Free energy of the lattice gas with at most two particles to a bond on the square lattice with two types of bond

The infinite square lattice has a site at each integer (x,y). Sites that differ by (1,0) share a bond of type 1, and those that differ by (0,1) share a bond of type 2. Each site holds n = 0 to 2 particles, and cᵢⱼ is 1 if nᵢ + nⱼ > 2 and otherwise 0. The Boltzmann weight has a factor (1 − cᵢⱼ) for each bond of type 1, 8^cᵢⱼ for each bond of type 2 and (1/2)^nᵢ for each site. Bound κ = lim Z^(1/N), where Z sums these weights on a rectangle of N sites with free boundaries. The free energy per site is −kT ln κ.

Bounds are rounded outwards (lower ones down, upper ones up). Gaps and percentages come from the printed numbers.

Let λₙ and μₙ be the growth factors of Z per row on an open strip and on a cylinder, with rows of n sites along y. Building Z column by column instead uses a matrix S that is symmetric, because the weights are mirror symmetric. Rayleigh's principle for S, with half of a strip as trial vector, gives κ^(n−m) ≥ λₙ/λₘ for odd m < n, and tr Sⁿ gives κⁿ ≤ μₙ for even n (Calkin–Wilf).

Each growth factor is the top eigenvalue of a transfer matrix T. Rows equivalent under spatial symmetry form one class. Entry (i, j) sums the weights of all rows of class j that can follow one of class i. Rows that are forbidden, or that nothing can follow, are left out.

Strip of 1, on 0, 1, 2: 4T = [4 2 1; 4 2 0; 4 0 0] has the characteristic factor x³ − 6x² − 4x + 8, so λ₁ ≈ 1.6072.
Strip of 2, on 00, 01, 02, 11, 12, 22: 4T = [4 4 2 1 8 2; 4 4 1 1 4 0; 4 2 1 0 0 0; 4 4 0 1 0 0; 4 2 0 0 0 0; 4 0 0 0 0 0] maps (32, 25, 15, 19, 14, 10) to (409, 318, 193, 247, 178, 128), so 178/14 ≤ 4λ₂ ≤ 247/19. Numerically, λ₂ ≈ 3.1917.
Cylinder of 2, joined both ways round, on 00, 01, 02, 11, 12, 22: 4T = [4 4 2 1 64 16; 4 4 1 1 32 0; 4 2 1 0 0 0; 4 4 0 1 0 0; 4 2 0 0 0 0; 4 0 0 0 0 0] maps (36, 21, 8, 10, 8, 6) to (862, 502, 194, 238, 186, 144), so 186/8 ≤ 4μ₂ ≤ 194/8. Numerically, μ₂ ≈ 5.9267.
Strip of 3, on 000, 001, 002, 010, 011, 012, 020, 021, 022, 101, 102, 111, 112, 121, 122, 202, 212, 222: 16T = [16 16 8 8 8 32 4 32 16 4 4 2 16 64 64 1 32 16; 16 16 4 8 8 16 4 32 8 4 2 2 8 64 32 0 0 0; 16 8 4 8 4 16 4 16 8 0 0 0 0 0 0 0 0 0; 16 16 8 8 8 32 0 0 0 4 4 2 16 0 0 1 32 0; 16 16 4 8 8 16 0 0 0 4 2 2 8 0 0 0 0 0; 16 8 4 8 4 16 0 0 0 0 0 0 0 0 0 0 0 0; 16 16 8 0 0 0 0 0 0 4 4 0 0 0 0 1 0 0; 16 16 4 0 0 0 0 0 0 4 2 0 0 0 0 0 0 0; 16 8 4 0 0 0 0 0 0 0 0 0 0 0 0 0 0 0; 16 16 0 8 8 0 4 32 0 4 0 2 0 64 0 0 0 0; 16 8 0 8 4 0 4 16 0 0 0 0 0 0 0 0 0 0; 16 16 0 8 8 0 0 0 0 4 0 2 0 0 0 0 0 0; 16 8 0 8 4 0 0 0 0 0 0 0 0 0 0 0 0 0; 16 16 0 0 0 0 0 0 0 4 0 0 0 0 0 0 0 0; 16 8 0 0 0 0 0 0 0 0 0 0 0 0 0 0 0 0; 16 0 0 8 0 0 4 0 0 0 0 0 0 0 0 0 0 0; 16 0 0 8 0 0 0 0 0 0 0 0 0 0 0 0 0 0; 16 0 0 0 0 0 0 0 0 0 0 0 0 0 0 0 0 0] maps (55, 42, 21, 32, 24, 17, 17, 16, 12, 34, 17, 20, 14, 15, 11, 11, 10, 8) to (6075, 4666, 2344, 3511, 2678, 1924, 1935, 1806, 1300, 3716, 1892, 2176, 1568, 1688, 1216, 1204, 1136, 880), so 1300/12 ≤ 16λ₃ ≤ 1935/17. Numerically, λ₃ ≈ 6.9476.
Cylinder of 3, on 000, 001, 002, 011, 012, 022, 111, 112, 122, 222: 8T = [8 12 6 6 48 12 1 96 384 64; 8 12 4 6 32 4 1 64 128 0; 8 8 4 2 16 4 0 0 0 0; 8 12 2 6 16 0 1 32 0 0; 8 8 2 2 8 0 0 0 0 0; 8 4 2 0 0 0 0 0 0 0; 8 12 0 6 0 0 1 0 0 0; 8 8 0 2 0 0 0 0 0 0; 8 4 0 0 0 0 0 0 0 0; 8 0 0 0 0 0 0 0 0 0] maps (43, 22, 8, 11, 7, 5, 8, 6, 5, 4) to (3878, 1982, 706, 1002, 614, 448, 682, 542, 432, 344), so 682/8 ≤ 8μ₃ ≤ 1002/11. Numerically, μ₃ ≈ 11.124.

Each eigenvalue lies between a Rayleigh quotient and the largest ratio (Tv)ᵢ/vᵢ of a positive vector (Collatz–Wielandt), and what follows uses those enclosures unrounded, or the exact values. The table takes the best m, and gives the least gap so far in ln κ over the estimated entropy, Δ ≈ 0.55 per site.
n | m | κ ≥ | κ ≤ | gap/Δ | time
2 | 1 | 1.9858 | 2.4345 | 37% | <0.01 s
3 | 1 | 2.0791 | – | 29% | <0.01 s
4 | 3 | 2.1773 | 2.2425 | 5.4% | <0.01 s
5 | 3 | 2.1891 | – | 4.4% | <0.01 s
6 | 5 | 2.1970 | 2.2170 | 1.6% | <0.01 s
7 | 5 | 2.1995 | – | 1.4% | 0.01 s
8 | 7 | 2.2011 | 2.2102 | 0.75% | 0.1 s
9 | 7 | 2.2017 | – | 0.70% | 0.1 s
10 | 9 | 2.2022 | 2.2074 | 0.43% | 1 s
11 | 9 | 2.2024 | – | 0.41% | 1 s
12 | 11 | 2.2027 | 2.2060 | 0.27% | 12 s

Strips and cylinders with rows along x give 2.198 ≤ κ ≤ 2.215 up to n = 8.

Altogether 0.7896 ≤ ln κ ≤ 0.7912. Averaging each interaction independently, like Pauling, gives κ ≈ 7/4 × 12/7 × 44/49 = 2.6939, whose logarithm lies 36% of Δ above the upper bound.